Weighted clusters for the spin-1/2 XY model on the J₁–J₂ pyrochlore lattice, J = (1, 0.8), Δ = 0

Spins 1/2 sit on the infinite J₁–J₂ pyrochlore lattice. Its 3D cell has four sites (A1 to A4), and A2(0,0,1) is A2 shifted by (0,0,1) cells. Each cell's 36 bonds form two symmetry classes:
class 1, J₁ = 1: A1–A2, A1–A2(0,0,1), A1–A3, A1–A3(1,0,0), A1–A4, A1–A4(0,1,0), A2–A3(1,0,0), A2–A3(0,0,−1), A2–A4(0,1,0), A2–A4(0,0,−1), A3–A4, A3–A4(−1,1,0) (first neighbours, making a connected net)
class 2, J₂ = 0.8: A1–A2(−1,0,0), A1–A2(0,−1,0), A1–A2(1,0,1), A1–A2(0,1,1), A1–A3(0,1,0), A1–A3(0,0,−1), A1–A3(1,−1,0), A1–A3(1,0,1), A1–A4(1,0,0), A1–A4(0,0,−1), A1–A4(−1,1,0), A1–A4(0,1,1), A2–A3, A2–A3(0,1,0), A2–A3(1,0,−1), A2–A3(1,−1,−1), A2–A4, A2–A4(1,0,0), A2–A4(0,1,−1), A2–A4(−1,1,−1), A3–A4(−1,0,0), A3–A4(0,1,0), A3–A4(−1,0,−1), A3–A4(0,1,1) (second neighbours, making a connected net)
H = Σ J (SˣᵢSˣⱼ + SʸᵢSʸⱼ + Δ SᶻᵢSᶻⱼ) counts each bond once, with Δ = 0 and ħ = 1. Bound the ground-state energy per site, e.

Bounds are rounded outwards (lower ones down, upper ones up), and a tiny safety margin can shift even round values. Gaps and percentages come from the printed numbers.

Let t₁, t₂ be the means of ⟨SˣSˣ + SʸSʸ⟩ over each class and z₁, z₂ those of ⟨SᶻSᶻ⟩ over each class. Then e = 3t₁ + 4.8 t₂. One bond splits by its total Sᶻ, with levels −0.5, 0.5, 0 in class 1; −0.4, 0.4, 0 in class 2. Term by term, e ≥ −3 × 0.5 − 6 × 0.4 = −3.9000.

Any state bounds e from above. These repeat a unit along the given cell vectors, perhaps with commuting or disjoint gates on top, so that interval arithmetic can evaluate them on the infinite lattice.
optimized unit | repeated by | e ≤
16 unentangled spins | (2,−2,2) (1,0,0) (0,1,1) | −0.6692
16 spins with 144 commuting gates exp(−iθSᶻSᶻ), one a bond, in local axes | (2,−2,2) (1,0,0) (0,1,1) | −0.7006
one 16-site cluster | (2,−2,2) (1,0,0) (0,1,1) | −0.6823
one 16-site cluster joined by four 4-site gates | (1,0,2) (1,0,0) (1,−2,0) | −0.6920

For Anderson's cluster bound, spread one cell's total couplings, 12 for t₁, 19.2 for t₂, 0 for z₁ and 0 for z₂, over the matching terms in a cluster, to make an operator W. Averaged over its symmetry copies, ⟨W⟩ = 4e in the ground state, so e ≥ λ/4 for its lowest eigenvalue λ. The weights can be tuned, and other terms added with weights that cancel over equivalent places, since neither changes that average. These are six of 50 clusters tried with tuned weights, each the best trade-off of bound and simplicity in its size range, except V, picked as a weaker contrast:
I, a triangle with two of its 33 neighbours: A1, A2, A4, A3, A3(1,0,0)
II, a triangle with four of its 33 neighbours: A1, A2, A4, A3, A3(1,0,0), A2(0,−1,0), A4(0,0,−1)
III, a triangle with six of its 33 neighbours: A1, A2, A4, A3, A3(1,0,0), A2(0,−1,0), A4(0,0,−1), A3(0,0,−1), A3(1,−1,0)
IV, a triangle with nine of its 33 neighbours: A1, A2, A4, A1(0,−1,−1), A2(0,−1,0), A4(0,0,−1), A3, A3(1,0,0), A3(0,0,−1), A3(1,−1,0), A2(−1,0,0), A4(1,0,0)
V, a class-1 triangle with nine of its 31 neighbours: A1, A2, A4(0,1,0), A3, A3(0,1,0), A3(0,0,−1), A2(−1,0,0), A1(−1,1,0), A1(−1,0,−1), A2(−1,1,0), A4(−1,1,0), A4(−1,1,−1)
VI, a triangle with eleven of its 33 neighbours: A1, A2, A4, A1(0,−1,−1), A3, A3(1,0,0), A2(0,0,1), A4(0,1,0), A2(0,−1,0), A4(0,0,−1), A3(0,0,−1), A3(1,−1,0), A2(−1,0,0), A4(1,0,0)

The table has certified lower bounds on e, with the number of free weights in brackets. The gap is from a row's best bound to the best trial state's energy, relative to that energy's magnitude, 0.7006.
cluster | sites | bonds by class | equal weights | tuned weights | added pair terms | added four-site terms | gap | seconds
I | 5 | 6+3 | −1.6332 | −1.2208 (6) | none free | −1.2093 (9) | 73% | <0.1
II | 7 | 8+8 | −1.2441 | −1.0301 (14) | none free | −1.0072 (45) | 44% | 0.2
III | 9 | 12+10 | −1.3352 | −0.9733 (20) | −0.9629 (28) | not run | 37% | 0.5
IV | 12 | 16+20 | −1.0968 | −0.8775 (34) | −0.8663 (56) | not run | 24% | 5
V | 12 | 18+24 | −0.8991 | −0.8972 (2) | none free | −0.8762 (14) | 25% | 2
VI | 14 | 22+25 | −0.9937 | −0.8585 (46) | −0.8463 (82) | not run | 21% | 33
On VI, tuned weights close 46% of the gap from −0.9937 and added pair terms 4.2%.

Number the sites of II from 1 to 7. Each row's terms share its weight evenly.
for | terms | equal weight | mean in a ground state of that W | tuned weight
t₁ | 1–2, 1–3 | 3 | −0.005 | 4.08
t₁ | 1–4, 1–5 | 3 | 0.013 | 3.15
t₁ | 2–5, 3–4 | 3 | 0.183 | 2.82
t₁ | 2–7, 3–6 | 3 | −0.248 | 1.95
t₂ | 1–6, 1–7 | 4.8 | −0.037 | 9.58
t₂ | 2–3 | 2.4 | −0.259 | 1.63
t₂ | 2–4, 3–5 | 4.8 | −0.365 | 1.91
t₂ | 4–6, 5–7 | 4.8 | −0.321 | 2.41
t₂ | 6–7 | 2.4 | −0.297 | 3.67
z₁ | 1–2, 1–3 | 0 | −0.0001 | 0.18
z₁ | 1–4, 1–5 | 0 | 0.007 | −0.33
z₁ | 2–5, 3–4 | 0 | 0.017 | −0.1
z₁ | 2–7, 3–6 | 0 | −0.052 | 0.25
z₂ | 1–6, 1–7 | 0 | −0.011 | −0.68
z₂ | 2–3 | 0 | −0.081 | 0.08
z₂ | 2–4, 3–5 | 0 | −0.137 | 0.57
z₂ | 4–6, 5–7 | 0 | −0.105 | 0.17
z₂ | 6–7 | 0 | −0.084 | −0.14
Equal weights let t₂ be −0.365 on 2–4 but −0.037 on the equivalent 1–6. Tuning gives these two terms the weights 0.96 and 4.8, and both means become −0.161 in a mixture of the tuned W's lowest states. For total Sᶻ = 1/2, 3/2, 5/2, 7/2, W's lowest levels are −4.1207, −3.6057, −2.5436, 0.0000. With these rounded weights, interval Cholesky factorization proves W ≥ −4.1207, so e ≥ −1.0302. The table's −1.0301 comes from a separate certificate, with the weights tuned to seven decimals.

The best lower bound is the table's entry for VI with added pair terms, whose certificate isn't printed. So −0.8463 ≤ e ≤ −0.7006, which is 0.0314 to 0.1771 below the unentangled state's −0.6692.
uncertified mean | optimum of cluster VI | best trial state | difference × coefficient in e
t₁ | −0.0781 | −0.0433 | 0.1044
t₂ | −0.1275 | −0.1189 | 0.0413
z₁ | −0.0089 | −0.0045 | 0.0000
z₂ | −0.0328 | −0.0089 | 0.0000
The last column adds up to 0.1457, which is cluster VI's gap.

Retuning cluster IV, without added terms, at other values of Δ gives these bounds, beside its uncertified means:
Δ | e ≥ | t₁ | t₂ | z₁ | z₂
−0.6 | −1.1701 | 0.00 | 0.00 | 0.25 | 0.25
−0.4 | −0.8031 | −0.09 | −0.12 | −0.004 | −0.01
−0.2 | −0.8356 | −0.09 | −0.13 | −0.02 | −0.03
0.2 | −0.9272 | −0.08 | −0.13 | −0.02 | −0.04
0.4 | −0.9849 | −0.08 | −0.13 | −0.02 | −0.05
0.8 | −1.1203 | −0.07 | −0.13 | −0.03 | −0.06
Used as a trial state at another Δ, the original ground state has energy e + (3z₁ + 4.8 z₂)(Δ), which can't be below that row's bound. Since e ≤ −0.7006, Δ = 0.8 gives 3z₁ + 4.8 z₂ ≥ (−1.1203 + 0.7006)/0.8 ≥ −0.525 and Δ = −0.4 gives 3z₁ + 4.8 z₂ ≤ (−0.8031 + 0.7006)/(−0.4) ≤ 0.257.